A local energy with a node for a quadratic-plus-quartic potential in three dimensions

(a) A particle in three dimensions has H = −∇² + V with V = r⁴/4 + r²/4 (ħ²/2m = 1). E₀ < E₁ < … are its levels with angular momentum ℓ = 1. Bound the excited level E₁.
(b) As in (a), with V = r⁴/2 + r²/4.
(c) As in (a), with V = r⁴ + r²/4.

Bounds are rounded outwards (lower ones down, upper ones up). Gaps and percentages come from the rounded numbers as printed.

(a) Writing ψ = rYf(r), with Y a spherical harmonic, makes f a radial function in 5 dimensions, with ∇²f = f″ + 4f′/r and weight r⁴.

Let ξ = P exp(−∫W dr) have one node. States that vanish at ξ's node form a subspace of codimension one, on which Barta's argument works on each side, so E₁ ≥ inf U with U = Hξ/ξ = V + div W − W² + (2WP′ − ∇²P)/P and div W = W′ + 4W/r. W is chosen to cancel the pole, and primes mean d/dr.

Take P = r² − 2 and W = 5r/4. Then
  2WP′ − ∇²P = 5r² − 10 = 5(r² − 2)
  V + div W − W² = r⁴/4 − 21r²/16 + 25/4
  U = r⁴/4 − 21r²/16 + 45/4
  U − 19/2 = r⁴/4 − 21r²/16 + 7/4 = (1/4)(r² − 21/8)² + 7/256 ≥ 0
so E₁ ≥ 19/2 = 9.5.

Upper bound. The eigenvalues of H on any two-dimensional subspace, its Ritz values, lie above E₀ and E₁ in turn. Take φ = r^(1/4) e^(−3r²/4) and the orthogonal χ = (r² − 11/6)φ. Matrix elements are taken as (g, Hh) = ∫(g′h′ + Vgh). Averaging over the normalized φ², ⟨rⁿ⁺²⟩/⟨rⁿ⟩ = (2n + 11)/6, so ⟨1/r²⟩ = 6/7, ⟨r²⟩ = 11/6, ⟨r⁴⟩ = 55/12, ⟨r⁶⟩ = 1045/72 and ⟨r⁸⟩ = 24035/432. Then
  (φ, Hφ) = ⟨r⁴/4 + 5r²/2 − 3/4 + 1/(16r²)⟩ = 55/48 + 55/12 − 3/4 + 3/56 = 1691/336
  (φ, Hχ) = ⟨r⁶/4 + 49r⁴/24 − 25r²/3 + 31/16 − 11/(96r²)⟩ = 1045/288 + 2695/288 − 275/18 + 31/16 − 11/112 = −19/42
  (χ, Hχ) = ⟨r⁸/4 + 19r⁶/12 − 2171r⁴/144 + 3919r²/144 − 55/12 + 121/(576r²)⟩ = 24035/1728 + 19855/864 − 119405/1728 + 43109/864 − 55/12 + 121/672 = 13387/1008
  ‖χ‖² = ⟨r⁴ − 11r²/3 + 121/36⟩ = 55/12 − 121/18 + 121/36 = 11/9
The Ritz values solve (E − 1691/336)(E − 1217/112) = 361/2156, so E₀ ≤ 2671/336 − √((35/12)² + 361/2156) < 5.01 and E₁ ≤ 2671/336 + √((35/12)² + 361/2156) < 10.90.

So 9.50 ≤ E₁ ≤ 10.90, a gap of 24% of the spacing E₁ − E₀ (5.84). Numerically (uncertified) E₁ ≈ 10.833. On the same scale the lower bound misses it by 23%, and the upper by 1.1%.

(b) Take P = r² − 3/2 and W = 5r/3. Then
  2WP′ − ∇²P = 20r²/3 − 10 = (20/3)(r² − 3/2)
  V + div W − W² = r⁴/2 − 91r²/36 + 25/3
  U = r⁴/2 − 91r²/36 + 15
  U − 47/4 = r⁴/2 − 91r²/36 + 13/4 = (1/2)(r² − 91/36)² + 143/2592 ≥ 0
so E₁ ≥ 47/4 = 11.75.

Upper bound. Take φ = √r·e^(−r²) and the orthogonal χ = (r² − 3/2)φ. Averaging over the normalized φ², ⟨rⁿ⁺²⟩/⟨rⁿ⟩ = (n + 6)/4, so ⟨1/r²⟩ = 1, ⟨r²⟩ = 3/2, ⟨r⁴⟩ = 3, ⟨r⁶⟩ = 15/2 and ⟨r⁸⟩ = 45/2. Then
  (φ, Hφ) = ⟨r⁴/2 + 17r²/4 − 2 + 1/(4r²)⟩ = 3/2 + 51/8 − 2 + 1/4 = 49/8
  (φ, Hχ) = ⟨r⁶/2 + 7r⁴/2 − 99r²/8 + 17/4 − 3/(8r²)⟩ = 15/4 + 21/2 − 297/16 + 17/4 − 3/8 = −7/16
  (χ, Hχ) = ⟨r⁸/2 + 11r⁶/4 − 173r⁴/8 + 541r²/16 − 33/4 + 9/(16r²)⟩ = 45/4 + 165/8 − 519/8 + 1623/32 − 33/4 + 9/16 = 321/32
  ‖χ‖² = ⟨r⁴ − 3r² + 9/4⟩ = 3 − 9/2 + 9/4 = 3/4
The Ritz values solve (E − 49/8)(E − 107/8) = 49/192, so E₀ ≤ 39/4 − √((29/8)² + 49/192) = 39/4 − √1929/12 < 6.09 and E₁ ≤ 39/4 + √((29/8)² + 49/192) = 39/4 + √1929/12 < 13.42.

So 11.75 ≤ E₁ ≤ 13.42, a gap of 23% of the spacing E₁ − E₀ (7.26). Numerically (uncertified) E₁ ≈ 13.311. On the same scale the lower bound misses it by 22%, and the upper by 1.5%.

(c) Take P = r² − 4/3 and W = 15r/8. Then
  2WP′ − ∇²P = 15r²/2 − 10 = (15/2)(r² − 4/3)
  V + div W − W² = r⁴ − 209r²/64 + 75/8
  U = r⁴ − 209r²/64 + 135/8
  U − 71/5 = r⁴ − 209r²/64 + 107/40 = (r² − 209/128)² + 731/81920 ≥ 0
so E₁ ≥ 71/5 = 14.2.

Upper bound. Take φ = √r·e^(−5r²/4) and the orthogonal χ = (r² − 6/5)φ. Averaging over the normalized φ², ⟨rⁿ⁺²⟩/⟨rⁿ⟩ = (n + 6)/5, so ⟨1/r²⟩ = 5/4, ⟨r²⟩ = 6/5, ⟨r⁴⟩ = 48/25, ⟨r⁶⟩ = 96/25 and ⟨r⁸⟩ = 1152/125. Then
  (φ, Hφ) = ⟨r⁴ + 13r²/2 − 5/2 + 1/(4r²)⟩ = 48/25 + 39/5 − 5/2 + 5/16 = 3013/400
  (φ, Hχ) = ⟨r⁶ + 53r⁴/10 − 153r²/10 + 17/4 − 3/(10r²)⟩ = 96/25 + 1272/125 − 459/25 + 17/4 − 3/8 = −469/1000
  (χ, Hχ) = ⟨r⁸ + 41r⁶/10 − 1333r⁴/50 + 3361r²/100 − 33/5 + 9/(25r²)⟩ = 1152/125 + 1968/125 − 31992/625 + 10083/250 − 33/5 + 9/20 = 19887/2500
  ‖χ‖² = ⟨r⁴ − 12r²/5 + 36/25⟩ = 48/25 − 72/25 + 36/25 = 12/25
The Ritz values solve (E − 3013/400)(E − 6629/400) = 219961/480000, so E₀ ≤ 4821/400 − √((113/25)² + 219961/480000) < 7.49 and E₁ ≤ 4821/400 + √((113/25)² + 219961/480000) < 16.63.

So 14.20 ≤ E₁ ≤ 16.63, a gap of 27% of the spacing E₁ − E₀ (9.06). Numerically (uncertified) E₁ ≈ 16.499. On the same scale the lower bound misses it by 25%, and the upper by 1.4%.